Relaxation rate of a facilitated spin chain with a softened constraint

In equilibrium the sites of an infinite chain independently hold 0 or 1, with probabilities 1/4 and 3/4. Site i is redrawn at rate 1 if all of {i + 1, i + 2, i + 3} are 1, and at rate 1/10 otherwise. Bound the generator's gap Δ.

All bounds are rounded outwards (lower ones down, upper ones up). The percentage width comes from the printed bounds, as does the percentage after “at least”, which is rounded down.

Minus the generator is H = Σhᵢ, where hᵢ = g(1 − average over site i), and the rate g depends on the context, which is written with a dot for that site. Comparison with independent sites gives Δ ≥ 1/10.

On 2 free sites (in parentheses) between fixed ones, the nonzero blocks of H are
(00,01,10,11)000 (and 5 more with this spectrum): [[6,−3,−3,0], [−1,4,0,−3], [−1,0,4,−3], [0,−1,−1,2]]/40, eigenvalues 0, 1/10 (×2), 1/5
(00,01,10,11)110: [[6,−3,−3,0], [−1,31,0,−30], [−1,0,4,−3], [0,−10,−1,11]]/40, characteristic polynomial x(10x − 1)(400x² − 480x + 71), eigenvalues 0, 1/10, (12 − √73)/20, (12 + √73)/20
(00,01,10,11)111: [[33,−30,−3,0], [−10,40,0,−30], [−1,0,31,−30], [0,−10,−10,20]]/40, characteristic polynomial x(x − 1)(40x² − 84x + 35), eigenvalues 0, (21 − √91)/20, 1, (21 + √91)/20

On 3 free sites, the slowest blocks of H are
(000,001,010,011,100,101,110,111)000 (and 3 more with this spectrum): [[9,−3,−3,0,−3,0,0,0], [−1,7,0,−3,0,−3,0,0], [−1,0,7,−3,0,0,−3,0], [0,−1,−1,5,0,0,0,−3], [−1,0,0,0,7,−3,−3,0], [0,−1,0,0,−1,5,0,−3], [0,0,−1,0,−1,0,5,−3], [0,0,0,−1,0,−1,−1,3]]/40, eigenvalues 0, 1/10 (×3), 1/5 (×3), 3/10
(000,001,010,011,100,101,110,111)100 (and 1 more with this spectrum): [[9,−3,−3,0,−3,0,0,0], [−1,7,0,−3,0,−3,0,0], [−1,0,7,−3,0,0,−3,0], [0,−1,−1,32,0,0,0,−30], [−1,0,0,0,7,−3,−3,0], [0,−1,0,0,−1,5,0,−3], [0,0,−1,0,−1,0,5,−3], [0,0,0,−10,0,−1,−1,12]]/40, characteristic polynomial x(10x − 1)²(5x − 1)²(8000x³ − 12000x² + 4120x − 381), eigenvalues 0, 1/10 (×2), 0.156, 1/5 (×2), 0.290, …

Upper bounds. A test function Σₓe^(ikx)uₓ gives Δ ≤ f/S, its Dirichlet form over its variance, per site. Below, [w] is 1 where the string w occurs and 0 elsewhere. For u = [10] at k = π, f sums probability × rate × |change|² over one direction of each move that contributes: 0(1→0)0 3/64 × 1/40 × 1; 1(1→0)0 9/64 × 1/40 × 4; 1(1→0)10 27/256 × 1/40 × 1; 1(1→0)110 81/1024 × 1/40 × 1; 1(1→0)111 243/1024 × 1/4 × 1. S is the Fourier sum of the covariances at all distances, and both come from unrounded values. The best few distinct bounds from each length of string, with k the best multiple of π/2 or π/3 for each u:
u | mean | covariance at distance 0, 1, … | k | S | f | Δ ≤
[0] | 1/4 | 3/16 | 0 | 3/16 | 921/10240 | 307/640
[00] | 1/16 | 15/256, 3/256 | 0 | 21/256 | 0.0295 | 0.360
[10] | 3/16 | 39/256, −9/256 | π | 57/256 | 0.0792 | 0.356
[010] | 3/64 | 183/4096, −9/4096, 27/4096 | π | 255/4096 | 0.0229 | 0.368
[110] | 9/64 | 495/4096, −81/4096, −81/4096 | π/2 | 657/4096 | 0.06158 | 0.384
[1010] | 9/256 | 0.0339, −81/65536, 351/65536, −81/65536 | π | 3249/65536 | 2439/131072 | 271/722
[10110] | 27/1024 | 0.0257, −0.000695, −0.000695, 0.00301, … | 2π/3 | 1107/32768 | 29889/2097152 | 27/64
[110110] | 81/4096 | 0.0194, −0.000391, −0.000391, 0.00239, … | 2π/3 | 0.02573 | 0.01136 | 0.442
Optimizing u on 2, 3, 7, 9 sites (2, 4, 64, 256 parameters, 0.4 s) gives Δ ≤ 0.347, 0.299, 0.235, 0.230.

Lower bounds. Let εₘ be the least nonzero level of m consecutive terms with the worst fixed boundary. Terms more than 3 apart commute, so their products are ≥ 0, and ‖h‖ ≤ 1. Squaring the block and adding its translates, as Knabe did, then gives Δ ≥ (mεₘ − 3²)/(m − 3), which no length below makes positive. More flexibly, a semidefinite program makes Σᵢⱼhᵢhⱼ/(m − |i − j|) − γΣhᵢ/m + Y⊗1 − 1⊗Y ≥ 0 on the block, where Y acts on the excited states of m − 1 terms, within each class of strings that they connect. Over all translates Y cancels and only distant products are missing, so H² ≥ γH and Δ ≥ γ.
m | largest matrix | εₘ ≥ | that boundary | unknowns in Y | γ | seconds
4 | 16 | 1/10 | …000 | 224 | 0.0388 | 0.06
5 | 32 | 1/10 | …000 | 960 | 0.142 | 0.3
6 | 64 | 1/10 | …000 | 3968 | 0.189 | 8
7 | 128 | 0.099999 | …000 | – | not run | 0.05
8 | 256 | 0.099999 | …000 | – | not run | 0.2

What mattered at m = 5. Each version of that inequality is limited by a worst block state (uncertified), whose products at distance 0, 1, … add up to about the best γ, in units of its energy. With Y = 0 it has ≈0, 72, 3, 8, 17% of its energy on successive terms, whereas Y forces equal shares.
version | % of its energy in the leading contexts | products by distance | γ
Y = 0 | ·111: 76, ·110: 7, ·101: 5, ·011: 4, the rest: 8 | 0.788, −0.078, −0.225, −0.519, ≈0 | none
no products beyond distance 3 | ·111: 50, ·110: 13, ·101: 11, ·100: 9, the rest: 17 | 0.5529, −0.0759, −0.1849, −0.2250 | 0.0670
full | ·111: 47, ·110: 17, ·101: 11, ·100: 10, the rest: 15 | 0.525, −0.053, −0.157, −0.203, 0.031 | 0.142

So 0.189 ≤ Δ ≤ 0.230, a width of 18% of the upper bound. The level ε₈ ≤ 0.100001, with ≈0, ≈0, ≈0, ≈0, ≈0, 24, 35, 41% of its energy on successive terms (averaged over its degenerate states), lies at least 47% below Δ: the ends put it inside the bulk gap.